Rydberg blockade on a 14-site patch of the maple-leaf lattice, at detuning Δ = 0.5

14 atoms sit on a triangular grid of spacing 1 (dots are empty):
   .   .   1   2
 .   .   3   4   .
   .   .   5   6
 .   7   8   9  10
  11  12  13   .
14   .   .   .   .
A radius of 1.9 blockades 39 pairs. No such pair may be doubly excited. In units of half the Rabi frequency, H = −Σ σˣᵢ − Δk on the allowed configurations, where k counts excited atoms and Δ = 0.5. Bound the lowest energy E₀.

Bounds, including those on Hψ/ψ, ⟨k⟩ and the cliques' levels, are rounded outwards (lower ones down, upper ones up). Widths come from the printed bounds.

Keeping the blockade only inside the cliques {1,2,3,4}, {5,6,9,10}, {7,8,12,13}, {11,14} enlarges the space, which can only lower the energy. Each clique is then a superatom whose drive grows as √size, with lowest level −(0.5 + √(0.25 + 4×4))/2 > −2.266 and −(0.5 + √(0.25 + 4×2))/2 > −1.687, so E₀ ≥ −3×2.266 − 1.687 = −8.485.

Off-diagonal elements are ≤ 0, so E₀ ≥ min Hψ/ψ for any ψ > 0 (Barta). The N(k) configurations with k excitations leave at most F(k) atoms free to be excited. Take ψ = 0.61ᵏ. Then Hψ/ψ (last column) is lowest for an excited set that leaves the most free:
k | N | such a set | its free atoms | F | −k/0.61 − 0.5k − 0.61F ≥
0 | 1 | {} | {1…14} | 14 | −8.54
1 | 14 | {14} | {1…10,13} | 11 | −8.85
2 | 52 | {7,14} | {1,2,3,4,6,9,10} | 7 | −8.55
3 | 57 | {7,10,14} | {1,2,3,4} | 4 | −8.86
4 | 13 | {1,6,7,14} | {} | 0 | −8.56
So this ψ gives E₀ ≥ −8.86. From above, ψ = 0.6ᵏ weights the rows by N×0.36ᵏ ≈ 1, 5.04, 6.74, 2.66, 0.218. The unrounded weights give ⟨k⟩ ≥ 1.748, so E₀ ≤ −(0.5 + 2/0.6)⟨k⟩ ≤ −6.70.

Now let ψ be any function of k. Barta gives E₀ ≥ −8.71 if every ratio r(k) = ψ(k+1)/ψ(k) has F(k)r(k) ≤ 8.71 − 0.5k − k/r(k−1). Rounding each down:
  r(0) = 8.71/14 → 0.622
  r(1) = (8.71 − 0.5 − 1/0.622)/11 → 0.6
  r(2) = (8.71 − 1 − 2/0.6)/7 → 0.625
  r(3) = (8.71 − 1.5 − 3/0.625)/4 → 0.602
and finally 8.71 − 2 − 4/0.602 ≈ 0.065 ≥ 0. This is a tridiagonal eigenproblem with squared off-diagonals (k+1)F(k) = 14, 22, 21, 16. Rayleigh's upper bound replaces F(k) by its mean (k+1)N(k+1)/N(k), giving 14, 2²×52/14 ≈ 14.9, 3²×57/52 ≈ 9.87, 4²×13/57 ≈ 3.65.

Or each excited atom brings its own factor:
atoms | neighbours | factor | true occupation ≈
14 | 14: {11,12} | 0.86 | 0.46
1 | 1: {2,3,4,5} | 0.64 | 0.21
2 | 2: {1,3,4,6} | 0.55 | 0.15
10 | 10: {5,6,9,13} | 0.61 | 0.29
11 | 11: {7,8,12,14} | 0.64 | 0.07
7 | 7: {5,8,11,12,13} | 0.61 | 0.27
3 | 3: {1,2,4,5,6,8} | 0.55 | 0.09
4 | 4: {1,2,3,5,6,9} | 0.55 | 0.09
12 | 12: {7,8,9,11,13,14} | 0.4 | 0.03
13 | 13: {5,7,8,9,10,12} | 0.64 | 0.07
6 | 6: {2,3,4,5,8,9,10} | 0.64 | 0.07
9 | 9: {4,5,6,8,10,12,13} | 0.61 | 0.10
8 | 8: {3,5,6,7,9,11,12,13} | 0.61 | 0.08
5 | 5: {1,3,4,6…10,13} | 0.4 | 0.02
Of the 137 configurations, none is worse than the first of these three:
  {2,5,12} excited, none free: −1.5 − 1/0.55 − 2/0.4 ≥ −8.319
  none excited, all free: −4×0.64 − 3×0.55 − 2×0.4 − 4×0.61 − 0.86 ≥ −8.310
  {4,8,10,14} excited, none free: −2 − 1/0.55 − 2/0.61 − 1/0.86 ≥ −8.260
So E₀ ≥ −8.319, against −8.86 with one factor.

Barta's and Rayleigh's bounds, each optimized separately, with parameters counted after symmetry and widths relative to the 5.0448 that driving provably gains below −2:
  ψ(k), from the two tridiagonal eigenvalues (4 parameters): [−8.7008, −6.7533], 39%
  a factor per excited atom (14 parameters): [−8.2839, −7.0035], 25%
  × a function of k (17 parameters): [−7.7162, −7.0151], 14%
  × a factor per free atom (30 parameters): [−7.1890, −7.0422], 2.9%
  × pair factors at distance 2 in the blockade graph (59 parameters, 0.1 s): [−7.0815, −7.0441], 0.74%
  eigenvector (all 137 configurations): [−7.0449, −7.0448]

Elsewhere ψ(k) gives [−3.00, −2.68] at Δ = −4, [−7.62, −5.95] at Δ = 0, [−12.70, −10.16] at Δ = 2 and [−80.79, −80.18] at Δ = 20. For large Δ the ends approach −4Δ − 16/Δ and −4Δ − 3.65/Δ.